The terms of spin 2 of g¹⁰ with Coulomb repulsion on a sphere: a test of Hund's first rule by pair counting

Ten electrons occupy the 18 states of one l = 4 shell, without spin–orbit coupling. With n_λ the number of pairs of orbital angular momentum λ,
H = 100 n₀ + 17 n₁ + 20 n₂ − 7 n₃ − n₄ − 17 n₅ − 6 n₆ − 18 n₇ + 20 n₈,
scaled and rounded from Coulomb repulsion on a sphere's surface, less its monopole part. Bound E, the lowest of the 198 terms of spin 2, and compare it with the term that Hund's rules pick.

Bounds are rounded outwards (lower ones down, upper ones up), the certificate's collected terms down, and the distance to Hund's term up. Gaps and percentages come from the printed numbers.

Hund's term ⁹G occurs once and contains the determinant with m = 4, …, −4 up and m = 4 down. That has n₀ = 1/9, n₁ = 10/3, n₂ = 5/9, n₃ = 70/9, n₄ = 1, n₅ = 110/9, n₆ = 13/9, n₇ = 50/3 and n₈ = 17/9, so E(⁹G) ≈ −455.22. Likewise m = 4, 3, 2, 1, 0, −1, −2 up and m = 4, 3, 2 down is a ⁵V state with n₀ = 1/9, n₁ = 2, n₂ ≈ 0.692, n₃ ≈ 5.13, n₄ ≈ 1.84, n₅ ≈ 9.44, n₆ = 368/99, n₇ ≈ 16.43 and n₈ ≈ 5.64, so, from the unrounded numbers, E ≤ −344.6.

Minimizing ⟨H⟩ over mean n_λ ≥ 0, under conditions that every state obeys, bounds E from below. Of the 45 pairs, spin 2 makes Y = n₁ + n₃ + n₅ + n₇ = S(S + 1)/2 + 3·10·8/8 = 33 triplets. So E ≥ −666.0, at n₆ = 12 and n₇ = 33. The squares of the charge and spin multipoles of rank k ≤ 8 can't be negative: G_k = 10 + 2 Σ R_k n_λ ≥ 0 and G′_k = 30 + 2 (Σ_(λ odd) − 3 Σ_(λ even)) R_k n_λ ≥ 0, with the 6j symbol R_k = 9(−1)^λ{4 4 λ; 4 4 k}. The eight holes form pairs too. In a channel of w = 2λ + 1 (singlet) or 3(2λ + 1) (triplet) states, reordering the operators counts h_λ = n_λ + w(1 − 2·10/18) ≥ 0 of them, so n₀ ≥ 1/9, n₁ ≥ 1, n₂ ≥ 5/9, n₃ ≥ 7/3, n₄ ≥ 1, n₅ ≥ 11/3, n₆ ≥ 13/9, n₇ ≥ 5 and n₈ ≥ 17/9. With v particles unpaired (the seniority), the quasi-spin Casimir gives n₀ = (10 − v)(10 − v)/36. The levels divide into 12 with v = 4, 70 with v = 6 and 116 with v = 8, so n₀ ≤ 1.

Each step imposes the violated condition that raises the bound most. Only the closest runners-up are named, and bounds come from the unrounded minima.
1. G₂ = 10 + (1540 n₀ + 1309 n₁ + 883 n₂ + 334 n₃ − 230 n₄ − 665 n₅ − 791 n₆ − 392 n₇ + 784 n₈)/770 is −19.1 there. Imposing G₂ ≥ 0 gives E ≥ −484.9, at n₃ ≈ 11.01, n₄ = 12 and n₇ ≈ 21.99. In its place, n₈ ≥ 17/9 would give −616.9, n₁ ≥ 1 would give −631.0 and n₃ ≥ 7/3 would give −640.4.
2. G₄ = 10 + (2002 n₀ + 1001 n₁ − 299 n₂ − 949 n₃ − 467 n₄ + 581 n₅ + 721 n₆ − 784 n₇ + 196 n₈)/1001 is −23.3 there. Imposing G₄ ≥ 0 gives E ≥ −401.3, at n₃ = 70/3, n₅ = 316/39, n₆ = 12 and n₇ = 61/39. In its place, n₅ ≥ 11/3 would give −466.1, G′₃ (which was −21) would give −470.0 and G′₇ (which was −9.8) would give −470.1.
3. Imposing n₀ ≥ 1/9 gives E ≥ −394.2, at n₀ = 1/9, n₃ ≈ 22.92, n₅ ≈ 7.95, n₆ = 107/9 and n₇ = 32/15. In its place, n₈ ≥ 17/9 would give −396.0.
4. Imposing n₈ ≥ 17/9 gives E ≥ −388.9, at n₀ = 1/9, n₃ ≈ 18.91, n₅ ≈ 8.19, n₆ = 10, n₇ ≈ 5.90 and n₈ = 17/9. In its place, G₈ (which was −1.8) would give −391.5.
5. G₇ = 10 − (1430 n₀ − 572 n₁ − 364 n₂ + 728 n₃ − 560 n₄ + 260 n₅ − 76 n₆ + 13 n₇ − n₈)/715 is −11.5 there. Imposing G₇ ≥ 0 gives E ≥ −387.2, at n₀ = 1/9, n₁ ≈ 2.63, n₃ ≈ 11.09, n₅ ≈ 3.80, n₆ = 10, n₇ ≈ 15.48 and n₈ = 17/9. In its place, n₂ ≥ 5/9 would give −387.2.
6. Imposing n₂ ≥ 5/9 gives E ≥ −385.6, at n₀ = 1/9, n₁ ≈ 2.34, n₂ = 5/9, n₃ ≈ 10.80, n₅ ≈ 4.57, n₆ = 85/9, n₇ ≈ 15.30 and n₈ = 17/9. In its place, G′₄ (which was −11) would give −385.9.
7. G′₄ = 30 − (6006 n₀ − 1001 n₁ − 897 n₂ + 949 n₃ − 1401 n₄ − 581 n₅ + 2163 n₆ + 784 n₇ + 588 n₈)/1001 is −8.92 there. Imposing G′₄ ≥ 0 gives E ≥ −384.6, at n₀ = 1/9, n₁ ≈ 1.964, n₂ = 5/9, n₃ ≈ 11.024, n₄ ≈ 1.878, n₅ ≈ 6.718, n₆ ≈ 7.566, n₇ ≈ 13.293 and n₈ = 17/9. In its place, n₄ ≥ 1 would give −385.1.
8. G₁ = 10 − (20 n₀ + 19 n₁ + 17 n₂ + 14 n₃ + 10 n₄ + 5 n₅ − n₆ − 8 n₇ − 16 n₈)/10 is −1.16 there. Imposing G₁ ≥ 0 gives E ≥ −384.5, at n₀ = 1/9, n₁ ≈ 2.16, n₂ = 5/9, n₃ ≈ 10.45, n₄ ≈ 1.88, n₅ ≈ 6.40, n₆ ≈ 7.57, n₇ ≈ 13.99 and n₈ = 17/9.
Now all 26 hold. For a certificate, subtract the conditions with rounded multipliers, collect terms, and give all 45 pairs the lowest coefficient:
H ≥ H − 12.648 G₂ − 3.9578 G₄ − 63.533 h₀ − 1.7719 h₈ − 2.2176 h₂ − 0.16985 G′₄ − 0.11111 G₁ + 12.915 (Y − 33)
≥ −586.822 + 4.496 n₀ + 4.496 n₁ + 4.497 n₂ + 4.497 n₃ + 4.497 n₄ + 4.498 n₅ + 4.498 n₆ + 4.497 n₇ + 4.497 n₈
≥ −586.822 + 45·4.496 ≥ −384.6. The unrounded certificate, which isn't printed, proves the stronger −384.5.

The best S = 2 vector in 226 determinants, with n_λ ≈ 0.28, 2.76, 1.72, 5.96, 3.60, 9.47, 4.26, 14.81, 2.14, gives E ≤ −346.5. Its excess of 38.1 over −384.6 comes from the certificate's terms (multiplier times value in the unrounded state), led by 3.9578·2.86 for G₄ (30%), 63.533·0.166 for h₀ (28%), 12.648·0.816 for G₂ (27%), 0.16985·15.5 for G′₄ (7%) and 2.2176·1.16 for h₂ (7%). The linear program (5 ms) leaves a gap of 35% of 108.8, that vector's distance to ⁹G. For O cubic in the fermion operators, O†O + OO† ≥ 0 has no three-body part. These T1 and T2 conditions (0.2 s) raise the bound to −365.1 (gap 17%).
So 90.1 ≤ E − E(⁹G) ≤ 108.8, with the lower bound from the run with T1 and T2, whose own certificate isn't printed. The terms of spin 2 obey Hund's first rule, as is proved from step 2 on.

Lower and upper bounds on the lowest term of each spin, measured from ⁹G:
S | how many | linear program | + T1, T2 | at most
4 | 1 | −16.8 | −12.3 | 0.0
3 | 27 | 32.9 | 44.7 | 58.7
2 | 198 | 70.7 | 90.1 | 108.8
1 | 502 | 96.6 | 120.7 | 142.5
0 | 342 | 109.5 | 141.4 | 158.4
⁹G is the only term with S = 4, so that row is exactly 0.
The ground state has S = 4, and a change of spin costs at least 44.7.